Raising a lower bound with dressed operators: 7 electrons in 5 orbitals of the methylthiyl radical

The methylthiyl radical (CH₃S, SMILES C[S]). Its heavy atoms lie along y. Bond lengths in Å: C–S 1.79. We keep 7 electrons in 5 atom-centred combinations of ROHF/6-31G orbitals of the doublet, and freeze the other 18. They are 1 = s(S), 2 = sp(C→S), 3 = sp(S→C), 4 = px(S), 5 = pz(S).

Let a_p and b_p remove an up and a down electron from orbital p, and E_pq = a_p†a_q + b_p†b_q. Then H = Σ h_pq E_pq + ½ Σ (pq|rs) (E_pq E_rs − δ_qr E_ps) is defined by these rounded integrals, with h_pq = h_qp and (pq|rs) = (qp|rs) = (rs|pq). Any others are set to zero. That can drop small repulsion integrals, apart from their mean field, which we add to h. With that and the rounding, this H is only a model of the active space. Energies are in millihartree.
h11 = −3277, h22 = −2405, h33 = −3081, h44 = −2833, h55 = −2828, h12 = −119, h13 = −251, h23 = −387
(11|11) = 553, (11|22) = 274, (11|33) = 470, (11|44) = 466, (11|55) = 467, (22|22) = 740, (22|33) = 399, (22|44) = 299, (22|55) = 302, (33|33) = 580, (33|44) = 455, (33|55) = 454, (44|44) = 470, (44|55) = 417, (55|55) = 469
(12|12) = 5, (13|13) = 68, (14|14) = 94, (15|15) = 95, (23|23) = 14, (24|24) = 2, (34|34) = 40, (35|35) = 39, (45|45) = 26
(11|12) = 18, (11|13) = −31, (11|23) = −5, (22|12) = −38, (22|13) = 59, (22|23) = 18, (33|12) = 2, (33|13) = 59, (33|23) = 27, (44|12) = 6, (44|13) = 24, (44|23) = 8, (55|12) = 6, (55|13) = 23, (55|23) = 7
(12|13) = −12, (13|23) = 16, (14|24) = 4, (14|34) = 28, (15|25) = 3, (15|35) = 28, (24|34) = 3

E₀ is the lowest energy of this finite-basis H for 7 electrons with total spin 1/2. ⟨H⟩ is linear in the moments γ_pq = ⟨E_pq⟩ and Γ(pq|rs) = ⟨E_pq E_rs⟩ − δ_qr γ_ps, the spin-free one- and two-electron reduced density matrices (RDMs). As H is real, we can take the state to be real, with γ_pq = γ_qp and Γ(pq|rs) = Γ(rs|pq) = Γ(qp|sr). Minimizing ⟨H⟩ over all values of the moments that meet a chosen set of necessary conditions is a semidefinite program, and gives a lower bound (the variational 2-RDM method, or bootstrap).

Our operators are the excitations E_pq, the triplet excitations M_pq = √6 b_p†a_q, the singlet pairs S_pq = b_q a_p + b_p a_q, the triplet pairs T_pq = √6 a_q a_p, the hole pairs S† and T†, and c_p = √2 a_p and c†. The square roots only clear fractions. Averaging a state over all directions of its spin leaves γ and Γ unchanged, so we always do so, for trial states too. Then γ and Γ determine the averages of our operators' products. Normal ordering gives
⟨S_pq†S_rs⟩ = Γ(pr|qs) + Γ(ps|qr)
⟨T_pq†T_rs⟩ = Γ(pr|qs) − Γ(ps|qr)
For holes, add 2δ_pq w_rs + 2δ_rs w_pq − δ_ps w_rq − δ_rq w_ps to each Γ(pq|rs), where w = δ − γ.

The N-representability conditions that we impose are:
- Sum rules, two for the number of electrons and one for the total spin: Σ γ_pp = 7, Σ_r Γ(pq|rr) = 6γ_pq and Σ Γ(pq|qp) = −12.
- Box bounds: 0 ≤ γ_pp ≤ 2, 0 ≤ Γ(pp|qq) ≤ 4, and any other γ is within ±1 and Γ within ±2.
- ⟨A†A⟩ ≥ 0 for each single operator A above.
- The square O†O has ⟨O†O⟩ ≥ 0 for every real combination O of the operators in a chosen basis, so that their moment matrix ⟨A†B⟩ is positive semidefinite. It has a block for each type of operator, and the constant 1 counts as type E. Complete blocks give the P (S, T), Q (S†, T†) and G (E, M) conditions.

This H is small enough to diagonalize, so we do that first. To make a trial state, we take the main kets of the exact lowest state, and optimize and round their amplitudes. This trial state, which we don't normalize, gives an upper bound. In its kets, pq creates the singlet pair a_p†b_q† + a_q†b_p†, pp creates a_p†b_p†, and a lone p creates a_p†.
ψ = 100|11 23 44 5⟩ + 80|11 33 44 5⟩ + 78|11 22 44 5⟩ + 6|11 35 44 2⟩ − 5|22 33 44 5⟩ − 4|12 33 44 5⟩ − 3|11 22 33 5⟩ − 3|13 22 44 5⟩ − |15 22 44 3⟩
Its energy is U ≈ −12728.774, and its correlation energy, counted from the determinant of its most occupied natural orbitals, is 16.8. The orbitals hold 2.00, 0.99, 1.01, 2.00 and 1.00 electrons. By the gap we mean U minus the lower bound, and by a gain or loss a rise or fall of the lower bound. We also solve with complete blocks beforehand, and use that bound and E₀ to judge our progress and decide when to stop.

We start with these operators in the basis:
Complete blocks: E, M, S, T
The bound is then −12759.0.

The solver's cost grows with the size of the moment matrix, so here we add dressed operators: fixed combinations of up to 8 terms, each of which takes only one row. To find candidates, we take the matrix that each block would have if it were complete, as 1 − θ times its value at the minimizer plus θ times its value in ψ. We search it for small submatrices with a negative eigenvalue, and round the lowest eigenvectors of the most promising. There are three ways to use each: imposing only its own square, adding it to the basis as one operator, so that it can mix with the others in its block, and adding each of its terms separately. Each way includes the one before. At each step we try each candidate as one operator, and keep the one that gains most. Afterwards we compare the three ways for the winner and a random sample of the others. Choices are made before rounding, and ties or very near ties are broken arbitrarily. Gains, losses and computed bounds follow from the rounded gaps, so a very small gain or loss shows as zero. Moments, matrix entries, weights and other diagnostics are each rounded from unrounded values, so they can disagree in the last digits, or show as zero when small. Numbers are computed in floating point unless they are called proved. Proved bounds are rounded outwards, and the windows between them come from the printed numbers, as do percentages. By the minimizer we mean the optimal moments, taken near their analytic centre if they aren't unique.

The dual solution is a certificate: it writes ⟨H⟩ as the bound plus nonnegative terms, such as weighted squares. A term's slack is its value in ψ, so the slacks add up to the gap and show where the bound, or ψ, falls short. In a tight certificate, an operator's square can therefore have a large weight only if the operator nearly annihilates ψ. A certificate's split into squares isn't unique, so squares that we quote in different places can come from different splits.

Step 1. The gap is 30.2. We try 7 candidates, and show 5.
The minimizer has Γ(45|45) = −0.47 (0.00 in ψ; coefficient 26 in ⟨H⟩, counting every term with this moment), γ55 = 1.40 (1.00 in ψ), Γ(44|44) = 1.26 (2.00 in ψ), γ11 = 1.96, γ44 = 1.63, Γ(11|11) = 1.93, Γ(14|14) = −0.12, Γ(15|15) = −0.15 and Γ(55|55) = 0.80. For O = S44† + S55† + 0.5 S11†,
⟨O†O⟩ = [4 − 4γ44 + 2Γ(44|44)] + [4 − 4γ55 + 2Γ(55|55)] + 0.25[4 − 4γ11 + 2Γ(11|11)] + 4Γ(45|45) + 2Γ(14|14) + 2Γ(15|15) = 0.00 + 0.00 + 0.01 − 1.88 − 0.24 − 0.30 = −2.41, against less than 0.01 in ψ.
θ | O | ⟨O†O⟩ | in ψ | gain from its square | as one operator | as separate terms
0 | S44† + S55† + 0.5 S11† | −2.4 | <0.01 | 14.3 | 14.3 | 22.9
0 | S44† + S55† | −1.9 | <0.01 | 11.2 | 11.2 | 11.2
0 | S22† + 0.8 S23† | −0.016 | 0.0007 | 0.4 | 0.4 | 0.4
0 | T15† + 0.5 T25† + 0.5 T35† | −0.032 | 0.0062 | 0.1 | 0.1 | 0.2
0.7 | T15† + 0.35 T25† + 0.34 T35† | −0.025 | 0.0023 | 0.2 | 0.2 | 0.2
We keep S44† + S55† + 0.5 S11†. Since S11† puts an electron into the nearly full s(S), it nearly annihilates ψ, and its square averages to only 0.0032 there.

Step 2. The gap is 15.92. We try 8 candidates, and show 5.
The off-diagonal moments that lower the minimizer's energy most, relative to ψ, are Γ(15|15) = −0.16 (0.00 in ψ; coefficient 95 in ⟨H⟩), Γ(15|51) = −1.13 (−1.00 in ψ; coefficient 95 in ⟨H⟩) and Γ(14|14) = −0.06 (0.00 in ψ; coefficient 94 in ⟨H⟩).
The minimizer has γ55 = 1.16 (1.00 in ψ). For A = T15†, B = T25† and C = T35†,
⟨A†A⟩ = 6 − 3γ11 − 3γ55 + Γ(11|55) − Γ(15|51) = 0
⟨A†B⟩ = −3γ12 + Γ(12|55) − Γ(15|52) = −0.042, ⟨B†B⟩ = 6 − 3γ22 − 3γ55 + Γ(22|55) − Γ(25|52) = 1.14
⟨A†C⟩ = −3γ13 + Γ(13|55) − Γ(15|53) = −0.030, ⟨B†C⟩ = −3γ23 + Γ(23|55) − Γ(25|53) = −1.22, ⟨C†C⟩ = 6 − 3γ33 − 3γ55 + Γ(33|55) − Γ(35|53) = 1.34
So O = A + 0.6B + 0.6C has ⟨O†O⟩ = −0.072, against 0.010 in ψ.
θ | O | ⟨O†O⟩ | in ψ | gain from its square | as one operator | as separate terms
0 | S55† + 0.9 S11† + 0.5 S33† + 0.3 S23† | −0.83 | 0.004 | 6.22 | 7.01 | 11.10
0.7 | S55† + 0.9 S11† + 0.4 S33† + 0.3 S23† | −0.79 | 0.001 | 6.20 | 6.94 | 11.10
0 | S44† − S55† | −0.44 | 0.001 | 7.48 | 7.50 | 8.58
0 | S11† + 0.2 S33† | −0.027 | 0.014 | 0.57 | 10.03 | 10.05
0 | T15† + 0.6 T25† + 0.6 T35† | −0.072 | 0.010 | 0.60 | 0.60 | 0.74
We keep S11† + 0.2 S33†.

Step 3. The gap is 5.89. We try 6 candidates, and show 5.
Terms with most slack, taking at most one from each block: the square of E15 + 0.43 E53 + 0.32 E35 − 0.25 E52 + … with weight 100 has 2.0; the square of M15 − 0.47 M52 + 0.32 M53 + 0.25 M25 + … with weight 17 has 0.7.
Off the diagonal, the energy is lowered most by Γ(15|51) = −1.04 (−1.00 in ψ; coefficient 95 in ⟨H⟩), Γ(15|35) = −0.06 (0.00 in ψ; coefficient 56 in ⟨H⟩) and Γ(13|13) = −0.055 (−0.025 in ψ; coefficient 68 in ⟨H⟩).
The minimizer has γ22 = 0.999 (0.991 in ψ). For A = S22† and B = S23†,
⟨A†A⟩ = 4 − 4γ22 + 2Γ(22|22) = 0.784
⟨A†B⟩ = −2γ23 + 2Γ(22|23) = −0.9796, ⟨B†B⟩ = 2 − γ22 − γ33 + Γ(22|33) + Γ(23|32) = 1.208
So O = A + 0.8B has ⟨O†O⟩ = −0.010, against 0.0007 in ψ.
θ | O | ⟨O†O⟩ | in ψ | gain from its square | as one operator | as separate terms
0 | S22† + 0.8 S23† | −0.010 | 0.0007 | 0.32 | 0.38 | 0.59
0 | S55† + 0.7 S12† + 0.7 S13† | −0.32 | 0.003 | 1.32 | 1.38 | 1.62
0 | S12† + S55† | −0.24 | 0.002 | 1.31 | 1.37 | 1.46
0 | S13† + S55† | −0.22 | 0.001 | 1.29 | 1.36 | 1.55
0.7 | T15† + 0.35 T25† + 0.34 T35† | −0.027 | 0.0023 | 0.62 | 0.62 | 0.74
We keep S55† + 0.7 S12† + 0.7 S13†. Since S13† puts an electron into the nearly full s(S), it nearly annihilates ψ, and its square averages to only 0.0008 there.

Step 4. The gap is 4.51. We try 8 candidates, and show 4.
The minimizer has γ55 = 1.032 (1.000 in ψ). For A = S55† and B = S22†,
⟨A†A⟩ = 4 − 4γ55 + 2Γ(55|55) = 0
⟨A†B⟩ = 2Γ(25|25) = −0.091, ⟨B†B⟩ = 4 − 4γ22 + 2Γ(22|22) = 0.79
So O = A + 0.1B has ⟨O†O⟩ = −0.010, against 0.0081 in ψ.
θ | O | ⟨O†O⟩ | in ψ | gain from its square | as one operator | as separate terms
0 | S55† + 0.8 S33† + 0.6 S23† | −0.30 | 0.002 | 0.62 | 1.00 | 1.80
0.7 | S55† + 0.8 S23† + 0.5 S33† + 0.4 S22† | −0.35 | 0.006 | 0.61 | 1.39 | 2.13
0 | S55† + 0.8 S22† + 0.6 S23† | −0.28 | 0.004 | 0.58 | 0.83 | 1.51
0 | S55† + 0.1 S22† | −0.010 | 0.0081 | 0.10 | 0.14 | 0.33
We keep S55† + 0.8 S23† + 0.5 S33† + 0.4 S22†. The operator S22† + S23† puts an electron into the bonding combination of sp(C→S) and sp(S→C), φ2 + φ3 (where φ_p is orbital p), which already holds 1.98 electrons. So its square averages to only 0.037 in ψ, against 0.81 for S22† alone.

Step 5. The gap is 3.12. We try 8 candidates, and show 6.
Slack in each block or other part of the certificate, leaving out any that rounds to zero: single operators 0.21, E 1.28, M 1.20, S 0.13, S† 0.30.
The minimizer has Γ(44|44) = 1.922 (2.00 in ψ), γ55 = 1.041 (1.00 in ψ), Γ(45|45) = 0.020 (0.000 in ψ; coefficient 26 in ⟨H⟩), γ44 = 1.961 and Γ(55|55) = 0.085. For O = S44† − 0.9 S55†,
⟨O†O⟩ = [4 − 4γ44 + 2Γ(44|44)] + 0.81[4 − 4γ55 + 2Γ(55|55)] − 3.6Γ(45|45) = 0.000 + 0.005 − 0.072 = −0.067, against 0.0011 in ψ.
θ | O | ⟨O†O⟩ | in ψ | gain from its square | as one operator | as separate terms
0.7 | S44† − S55† | −0.077 | 0.0011 | 0.19 | 0.52 | 0.55
0 | S44† − 0.9 S55† + 0.3 S33† + 0.2 S23† | −0.086 | 0.0001 | 0.22 | 0.47 | 0.74
0 | S44† − 0.9 S55† | −0.067 | 0.0011 | 0.20 | 0.52 | 0.55
0 | S44† + 0.9 S12† | −0.032 | <0.0001 | 0.14 | 0.36 | 0.53
0 | S15† − 0.1 S25† | −0.0053 | 0.0057 | 0.12 | 0.12 | 0.17
0.7 | T15† + 0.27 T25† + 0.25 T35† | −0.0065 | 0.0019 | 0.03 | 0.03 | 0.06
We keep S44† − 0.9 S55†.

Step 6. The gap is 2.599. We try 6 candidates, and show 4.
Terms with most slack: the square of M12 − 0.87 M23 − 0.7 M33 + 0.45 M32 + … with weight 51 has 0.7; the square of E15 + 0.53 E35 + 0.49 E53 − 0.41 E52 + … with weight 38 has 0.6.
The minimizer has γ22 = 0.997 (0.991 in ψ) and Γ(33|33) = 0.405 (0.411 in ψ). For A = S22† and B = S33†,
⟨A†A⟩ = 4 − 4γ22 + 2Γ(22|22) = 0.798
⟨A†B⟩ = 2Γ(23|23) = 0.7923, ⟨B†B⟩ = 4 − 4γ33 + 2Γ(33|33) = 0.776
So O = A − B has ⟨O†O⟩ = −0.011, against 0.0005 in ψ.
θ | O | ⟨O†O⟩ | in ψ | gain from its square | as one operator | as separate terms
0 | S22† − S33† | −0.011 | 0.0005 | 0.138 | 0.185 | 0.224
0 | S15† − 0.1 S25† | −0.0029 | 0.0057 | 0.053 | 0.053 | 0.136
0 | S15† + 0.1 S35† | −0.0045 | 0.0039 | 0.180 | 0.180 | 0.201
0.7 | T15† + 0.3 T25† + 0.28 T35† | −0.0091 | 0.0021 | 0.094 | 0.094 | 0.107
We keep S22† − S33†. To see why S33† and S22† go together, note that S33†|11 22 44 5⟩ = S22†|11 33 44 5⟩. These kets have amplitudes 78 and 80 in ψ, so they cancel in S33† − 0.97 S22†. Its square averages to less than 0.0001 in ψ, against 0.77 for S33† alone.

Step 7. The gap is 2.414. We try 8 candidates, and show 4.
The minimizer has Γ(15|53) = −0.05 (−0.01 in ψ; coefficient 56 in ⟨H⟩) and γ55 = 1.015 (1.000 in ψ). For A = S15†, B = S35† and C = S25†,
⟨A†A⟩ = 2 − γ11 − γ55 + Γ(11|55) + Γ(15|51) = 0
⟨A†B⟩ = −γ13 + Γ(13|55) + Γ(15|53) = −0.045, ⟨B†B⟩ = 2 − γ33 − γ55 + Γ(33|55) + Γ(35|53) = 0.411
⟨A†C⟩ = −γ12 + Γ(12|55) + Γ(15|52) = 0.050, ⟨B†C⟩ = −γ23 + Γ(23|55) + Γ(25|53) = −0.490, ⟨C†C⟩ = 2 − γ22 − γ55 + Γ(22|55) + Γ(25|52) = 0.573
So O = A + 0.9B + 0.64C has ⟨O†O⟩ = −0.014, against 0.019 in ψ.
θ | O | ⟨O†O⟩ | in ψ | gain from its square | as one operator | as separate terms
0 | S15† + 0.1 S35† | −0.0050 | 0.0039 | 0.221 | 0.221 | 0.235
0 | S15† + 0.9 S35† + 0.64 S25† | −0.014 | 0.019 | 0.081 | 0.081 | 0.271
0.7 | T15† + 0.28 T25† + 0.27 T35† | −0.0084 | 0.0016 | 0.130 | 0.130 | 0.157
0 | T15† + 0.04 T25† | −0.0018 | 0.0072 | 0.032 | 0.032 | 0.034
We keep S15† + 0.1 S35†.

Step 8. The gap is 2.193. We try 5 candidates, and show 4.
Off the diagonal, the energy is lowered most by γ12 = 0.004 (−0.004 in ψ; coefficient −238 in ⟨H⟩), Γ(15|53) = −0.035 (−0.009 in ψ; coefficient 56 in ⟨H⟩), Γ(35|53) = −0.594 (−0.560 in ψ; coefficient 39 in ⟨H⟩) and Γ(13|22) = −0.010 (0.001 in ψ; coefficient 118 in ⟨H⟩).
The minimizer has γ55 = 1.016 (1.000 in ψ). For A = T15†, B = T25† and C = T35†,
⟨A†A⟩ = 6 − 3γ11 − 3γ55 + Γ(11|55) − Γ(15|51) = 0
⟨A†B⟩ = −3γ12 + Γ(12|55) − Γ(15|52) = −0.0379, ⟨B†B⟩ = 6 − 3γ22 − 3γ55 + Γ(22|55) − Γ(25|52) = 1.397
⟨A†C⟩ = −3γ13 + Γ(13|55) − Γ(15|53) = 0.028, ⟨B†C⟩ = −3γ23 + Γ(23|55) − Γ(25|53) = −1.455, ⟨C†C⟩ = 6 − 3γ33 − 3γ55 + Γ(33|55) − Γ(35|53) = 1.550
So O = A + 0.3B + 0.27C has ⟨O†O⟩ = −0.0046, against 0.0027 in ψ.
θ | O | ⟨O†O⟩ | in ψ | gain from its square | as one operator | as separate terms
0 | S14† + 0.7 S34† | −0.0063 | 0 | 0.044 | 0.044 | 0.077
0 | S44† − 0.05 S23† | −0.0023 | 0.00044 | 0.014 | 0.084 | 0.084
0 | S44† + 0.06 S22† | −0.0022 | 0.00041 | 0.012 | 0.084 | 0.084
0 | T15† + 0.3 T25† + 0.27 T35† | −0.0046 | 0.0027 | 0.039 | 0.039 | 0.042
We keep S44† − 0.05 S23†. Note that S44†|11 22 33 5⟩ = −S23†|11 23 44 5⟩. These kets have amplitudes −3 and 100 in ψ, so they cancel in S44† − 0.03 S23†. Its square averages to 0.000001 in ψ, against 0.0011 for S44† alone.

Step 9. The gap is 2.109. We try 5 candidates, and show 4.
The minimizer has γ55 = 1.016 (1.000 in ψ) and Γ(15|51) = −1.010 (−0.999 in ψ; coefficient 95 in ⟨H⟩). For A = S15† and B = S35†,
⟨A†A⟩ = 2 − γ11 − γ55 + Γ(11|55) + Γ(15|51) = 0.00223
⟨A†B⟩ = −γ13 + Γ(13|55) + Γ(15|53) = −0.0315, ⟨B†B⟩ = 2 − γ33 − γ55 + Γ(33|55) + Γ(35|53) = 0.408
So O = A + 0.08B has ⟨O†O⟩ = −0.00020, against 0.0027 in ψ.
θ | O | ⟨O†O⟩ | in ψ | gain from its square | as one operator | as separate terms
0 | S14† + 0.8 S34† | −0.0070 | 0 | 0.032 | 0.032 | 0.061
0 | S15† + 0.08 S35† | −0.00020 | 0.0027 | 0.011 | 0.012 | 0.012
0 | T15† + 0.3 T25† + 0.28 T35† | −0.0054 | 0.0021 | 0.080 | 0.080 | 0.085
0 | T15† + 0.03 T25† | −0.0012 | 0.0062 | 0.014 | 0.014 | 0.014
We keep T15† + 0.3 T25† + 0.28 T35†. The operator T35† + T25† puts an electron into the bonding combination of sp(S→C) and sp(C→S), φ3 + φ2, which already holds 1.98 electrons. So its square averages to only 0.066 in ψ, against 1.5 for T35† alone.

Step 10. The gap is 2.029. We try 6 candidates.
The minimizer has γ55 = 1.020 (1.000 in ψ) and Γ(15|51) = −1.014 (−0.999 in ψ; coefficient 95 in ⟨H⟩). For A = S15† and B = S35†,
⟨A†A⟩ = 2 − γ11 − γ55 + Γ(11|55) + Γ(15|51) = 0.00096
⟨A†B⟩ = −γ13 + Γ(13|55) + Γ(15|53) = −0.0251, ⟨B†B⟩ = 2 − γ33 − γ55 + Γ(33|55) + Γ(35|53) = 0.41
So O = A + 0.06B has ⟨O†O⟩ = −0.00058, against 0.0018 in ψ.
θ | O | ⟨O†O⟩ | in ψ | gain from its square | as one operator | as separate terms
0.7 | S14† + 0.7 S34† | −0.0067 | 0 | 0.083 | 0.083 | 0.129
0 | S35† + 0.8 S25† | −0.0094 | 0.021 | 0.008 | 0.008 | 0.040
0.7 | S14† + 0.7 S34† + 0.2 S24† | −0.0076 | 0 | 0.110 | 0.110 | 0.184
0 | S13† + S44† | −0.0065 | 0.00003 | 0.011 | 0.173 | 0.173
0 | S15† + 0.06 S35† | −0.00058 | 0.0018 | 0.024 | 0.029 | 0.029
0 | T14† + 0.3 T24† | −0.0021 | 0 | 0.007 | 0.007 | 0.025
We keep S13† + S44†.

Step 11. The gap is 1.856. We try 7 candidates, and show 4.
Slack by part: single operators 0.14, E 0.46, M 0.79, S 0.07, S† 0.35, T† 0.05.
Terms with most slack: the square of M33 − 0.89 M32 + 0.57 M23 + 0.45 M13 + … with weight 68 has 0.44; the square of E15 + 0.43 E35 + 0.37 E53 + 0.32 E25 + … with weight 55 has 0.31.
The minimizer has Γ(11|44) = 3.95 (3.99 in ψ) and Γ(13|44) = 0.009 (0.026 in ψ; coefficient 48 in ⟨H⟩). For A = S14† and B = S34†,
⟨A†A⟩ = 2 − γ11 − γ44 + Γ(11|44) + Γ(14|41) = 0
⟨A†B⟩ = −γ13 + Γ(13|44) + Γ(14|43) = −0.0053, ⟨B†B⟩ = 2 − γ33 − γ44 + Γ(33|44) + Γ(34|43) = 0.004
So O = A + 0.7B has ⟨O†O⟩ = −0.0055, against 0 in ψ.
θ | O | ⟨O†O⟩ | in ψ | gain from its square | as one operator | as separate terms
0 | S14† + 0.7 S34† | −0.0055 | 0 | 0.057 | 0.057 | 0.130
0 | S34† + 0.9 S14† + 0.8 S24† | −0.023 | 0 | 0.142 | 0.142 | 0.244
0 | S15† + 0.05 S35† | −0.00093 | 0.0015 | 0.054 | 0.062 | 0.062
0.7 | T14† + 0.05 T24† | −0.00011 | 0 | 0.002 | 0.002 | 0.002
We keep S34† + 0.9 S14† + 0.8 S24†.

Step 12. The gap is 1.714. We try 6 candidates, and show 4.
The minimizer has γ55 = 1.013 (1.000 in ψ) and Γ(15|51) = −1.009 (−0.999 in ψ; coefficient 95 in ⟨H⟩). For A = S15† and B = S25†,
⟨A†A⟩ = 2 − γ11 − γ55 + Γ(11|55) + Γ(15|51) = 0
⟨A†B⟩ = −γ12 + Γ(12|55) + Γ(15|52) = 0.023, ⟨B†B⟩ = 2 − γ22 − γ55 + Γ(22|55) + Γ(25|52) = 0.58
So O = A − 0.04B has ⟨O†O⟩ = −0.00091, against 0.0017 in ψ.
θ | O | ⟨O†O⟩ | in ψ | gain from its square | as one operator | as separate terms
0 | S15† + 0.05 S35† | −0.0010 | 0.0015 | 0.073 | 0.073 | 0.073
0.7 | S14† + 0.4 S34† + 0.3 S24† | −0.0028 | 0 | 0.089 | 0.098 | 0.102
0.7 | S14† + 0.5 S34† | −0.0023 | 0 | 0.042 | 0.059 | 0.102
0 | S15† − 0.04 S25† | −0.00091 | 0.0017 | 0.052 | 0.057 | 0.175
We keep S14† + 0.4 S34† + 0.3 S24†.

Step 13. The gap is 1.616. We try 5 candidates.
Off the diagonal, the energy is lowered most by γ12 = 0.002 (−0.004 in ψ; coefficient −238 in ⟨H⟩), Γ(35|53) = −0.586 (−0.560 in ψ; coefficient 39 in ⟨H⟩) and Γ(13|22) = −0.007 (0.001 in ψ; coefficient 118 in ⟨H⟩).
The minimizer has γ55 = 1.006 (1.000 in ψ). For A = S15† and B = S25†,
⟨A†A⟩ = 2 − γ11 − γ55 + Γ(11|55) + Γ(15|51) = 0
⟨A†B⟩ = −γ12 + Γ(12|55) + Γ(15|52) = 0.018, ⟨B†B⟩ = 2 − γ22 − γ55 + Γ(22|55) + Γ(25|52) = 0.58
So O = A − 0.03B has ⟨O†O⟩ = −0.00056, against 0.0015 in ψ.
θ | O | ⟨O†O⟩ | in ψ | gain from its square | as one operator | as separate terms
0 | S15† + 0.05 S35† | −0.0010 | 0.0015 | 0.066 | 0.067 | 0.067
0 | S15† + 0.4 S35† + 0.3 S25† | −0.0034 | 0.0018 | 0.140 | 0.187 | 0.195
0.7 | S15† + 0.26 S35† + 0.2 S25† | −0.0026 | 0.00058 | 0.138 | 0.182 | 0.195
0 | S15† − 0.03 S25† | −0.00056 | 0.0015 | 0.027 | 0.047 | 0.195
0 | T14† + 0.6 T24† | −0.0026 | 0 | 0.013 | 0.013 | 0.023
We keep S15† + 0.4 S35† + 0.3 S25†. The operator S25† + S35† puts an electron into the bonding combination of sp(C→S) and sp(S→C), φ2 + φ3, which already holds 1.98 electrons. So its square averages to only 0.029 in ψ, against 0.56 for S25† alone.

With 13 dressed operators, the bound is −12730.203 and the gap is 1.429. We stop here, because the gap meets our target of 1.610. We did try 4 more candidates, which would have gained up to 0.052, but we leave them out. The operators' squares alone would leave a gap of 6.08, and their separate terms (17 operators) would leave 1.404.
For comparison, a greedy search with up to 13 plain operators, which also adds many operators at once and prunes them, picks these, with the gap after each: S11†, S44† and S55† → 7.34; S33† → 5.79; S13† → 4.13; S23† → 2.789; S22† → 2.252; S15† and S35† → 1.945; S25† → 1.849; S12† → 1.744; S14† and S34† → 1.588.

Completing every block, which gives all of P, Q and G, would leave a gap of 1.210. Adding the T1 and T2 conditions as well, ⟨O†O + OO†⟩ ≥ 0 for every cubic O, would leave 0.168.

The sum-of-squares certificate for the conditions that we chose, rounded to rational numbers and verified in exact arithmetic, proves E₀ ≥ −12730.203. These are some of its main squares:
weight | operator | slack
161 | E13 + 0.69 E22 + 0.25 E32 − 1.4 + … | 0.08
82 | M33 − 0.83 M32 + 0.51 M23 + 0.46 M11 + … | 0.46
60 | E12 + 0.73 E33 + 0.3 E44 − 1.7 + … | 0.03
57 | M12 − 0.49 M23 + 0.43 M22 + 0.15 M31 + … | 0.19
52 | S23 − 0.66 S33 − 0.56 S22 − 0.06 S55 + … | 0.04
20 | M13 − 0.7 M22 − 0.67 M11 + 0.42 M23 + … | 0.06

With the trial state, we have proved −12730.203 ≤ E₀ ≤ −12728.773, a window of 1.430, or 8.5% of ψ's correlation energy. Our earlier diagonalization gave E₀ ≈ −12728.920, so the lower bound is off by 1.283 and the upper by 0.147.